A moment hierarchy for spins 1 on a pair of 6-rings joined by one bond

All 12 sites have spin s = 1. H = Σ J Sᵢ·Sⱼ over 13 bonds:
J = 1 on 1–2, 1–6, 1–7, 2–3, 3–4, 4–5, 5–6, 7–8, 7–12, 8–9, 9–10, 10–11, 11–12
It has 531,441 states and 8 site symmetries. Enclose its ground-state energy E₀.

Bounds are rounded outwards (lower ones down, upper ones up). Gaps and percentages come from the printed bounds.

Luttinger–Tisza. As a matrix, J + diag(μ) ⪰ 0 for μ = 3 on {1,7} and 2 on {2…6,8…12}. Then H + ½Σ μSᵢ² is a sum of squares, and E₀ ≥ −½Σ μ s(s+1) = −½(2×3×2 + 10×2×2) ≥ −26.000. With s² instead, unentangled states have ⟨H⟩ ≥ −13.000.

Or split H into solvable pieces and their symmetry images, and add up the minima. S(A) sums the spins on the sites A:
  0.5 S₁·S(2,6,7) ≥ −0.5×1×(3 + 1) = −2; likewise S₇·S(1,8,12)
  0.5 S₁·S(2,6) ≥ −0.5×1×(2 + 1) = −1.5; likewise S₇·S(8,12)
  S₃·S(2,4) ≥ −1×(2 + 1) = −3; likewise S₅·S(4,6), S₉·S(8,10) and S₁₁·S(10,12)
Pairs in several pieces get their full J: 2×0.5 = 1 on 1–2, 1–7 (and pairs equivalent by symmetry). So E₀ ≥ −2×2 − 2×1.5 − 4×3 = −19. Luttinger–Tisza's optimum would make 0.5 S₁·S(2,6,7) ≈ −3.0, below its minimum.

From above, couple spins of sizes a and b to c (a ⊗ b → c), step by step. In a coupled state Sᵢ acts as gᵢS(A) (projection theorem), with g = 1 at first. Joining A to B adds the energy K times the product S(A)·S(B), where K = Σ J gᵢgⱼ over the bonds between them:
  Align S(2,6) to 2: g = 1/2.
  Align S(3,5) to 2: g = 1/2.
  Align S(10,12) to 2: g = 1/2.
  S(10,12) with S₁₁, 2 ⊗ 1 → 1: product (2 − 6 − 2)/2 = −3, K = 2×1×(1/2) = 1, energy −3; g scales by (6 − 3)/2 = 3/2 and −1/2.
  S(3,5) with S₄, 2 ⊗ 1 → 1: product (2 − 6 − 2)/2 = −3, K = 2×1×(1/2) = 1, energy −3; g scales by (6 − 3)/2 = 3/2 and −1/2.
  S₈ with S(10,11,12), 1 ⊗ 1 → 2: product (6 − 2 − 2)/2 = 1, K = 0, energy 0; g scales by 1/2 and 1/2.
  S(2,6) with S(3,4,5), 2 ⊗ 1 → 1: product (2 − 6 − 2)/2 = −3, K = 2×1×(1/2)×(3/4) = 0.75, energy −2.25; g scales by (6 − 3)/2 = 3/2 and −1/2.
  S(2…6) with S₇, 1 ⊗ 1 → 2: product (6 − 2 − 2)/2 = 1, K = 0, energy 0; g scales by 1/2 and 1/2.
  S(8,10,11,12) with S₉, 2 ⊗ 1 → 1: product (2 − 6 − 2)/2 = −3, K = 1×(1/2) + 1×(3/8) = 0.875, energy −2.625; g scales by (6 − 3)/2 = 3/2 and −1/2.
  S₁ with S(2…7), 1 ⊗ 2 → 1: product (2 − 2 − 6)/2 = −3, K = 2×1×(3/8) + 1×(1/2) = 1.25, energy −3.75; g scales by (2 − 3)/2 = −1/2 and 3/2.
  S(1…7) with S(8…12), 1 ⊗ 1 → 0: product (0 − 2 − 2)/2 = −2, K = 1×(3/4)×(3/4) + 1×(9/16)×(3/4) = 63/64, energy −63/32.
So E₀ ≤ −2×3 − 2.25 − 2.625 − 3.75 − 63/32 = −531/32, with S = 0.

Matrix-product states of spin 0 keeping 10 and 30 multiplets (0.5 s) certify E₀ ≤ −17.791 and −17.791. From below, minimize ⟨H⟩ over moments that obey ⟨O†O⟩ ≥ 0 for O in a growing span of operators, and two commutator conditions that any ground state meets. Quadratics are Sᵢ·Sⱼ, Sᵢ×Sⱼ and the symmetric traceless tensors SᵢᵃSⱼᵇ (also with i = j). Gaps are relative to the best trial energy, −17.791:
  the identity and the 12 spins, which is Luttinger–Tisza with the best μ (19 moments, <0.1 s): E₀ ≥ −26.000, gap 46%
  + quadratics on the 13 bonds (109 moments, <0.1 s): E₀ ≥ −18.253, gap 2.6%
  + quadratics on 29 pairs within distance 2 (253 moments, <0.1 s): E₀ ≥ −18.044, gap 1.4%
  + quadratics on all 66 pairs (441 moments, 0.3 s): E₀ ≥ −17.952, gap 0.90%
  + ⟨[H, Sᵢ·Sⱼ×Sₖ]⟩ = 0 (441 moments, 0.3 s): E₀ ≥ −17.939, gap 0.83%
  + ⟨[O†, [H, O]]⟩ ≥ 0 (441 moments, 1 s): E₀ ≥ −17.882, gap 0.51%
  + Sᵢ(Sⱼ·Sₖ) and Sᵢ·Sⱼ×Sₖ on connected sites (845 moments, 2 s): E₀ ≥ −17.817, gap 0.15%
So −1.4848 ≤ E₀/12 ≤ −1.4825. Entanglement gains at least −13 + 17.791 = 4.791, and the enclosure's width, 0.026, is 0.54% of that.

The quadratics gain 8.048 in reaching −17.952. That bound falls to −18.316 (5% of the gain lost) without Sᵢ·Sⱼ, falls to −20.801 (35% of the gain lost) without Sᵢ×Sⱼ and falls to −17.999 (under 1% of the gain lost) without the tensors.

Uncertified mean ⟨Sᵢ·Sⱼ⟩ in the last relaxation (trial state in brackets), for 33 of the 66 pairs:
  distance 1: −1.331 (−1.328) on 4 pairs like 1–2, −1.003 (−1.001) on 1–7, −1.449 (−1.446) on 4 pairs like 2–3, −1.424 (−1.423) on 4 pairs like 3–4
  distance 2: 0.830 (0.832) on 4 pairs like 1–3, 0.682 (0.682) on 4 pairs like 1–8, 0.873 (0.875) on 4 pairs like 2–4
  distance 3: −0.804 (−0.812) on 2 pairs like 1–4
  distance 4: 0.527 (0.528) on 2 pairs like 1–10
  distance 5: −0.491 (−0.495) on 4 pairs like 2–10
The pieces' gap of 6.8% arises as the trial state's unrounded correlations give 0.5 S₁·S(2,6,7) ≈ −1.83 against −2, 0.5 S₁·S(2,6) ≈ −1.33 against −1.5 and S₃·S(2,4) ≈ −2.87 against −3.

With ⟨H⟩ at most the trial energy, quadratics and commutators certify that in any ground state ⟨Sᵢ·Sⱼ⟩ on 1–7 is in [−1.171, −0.774], out of [−2, 1]. Likewise S(S+1) ≤ 0.8, so the total spin is 0. As no loop is frustrated, Lieb–Mattis agrees.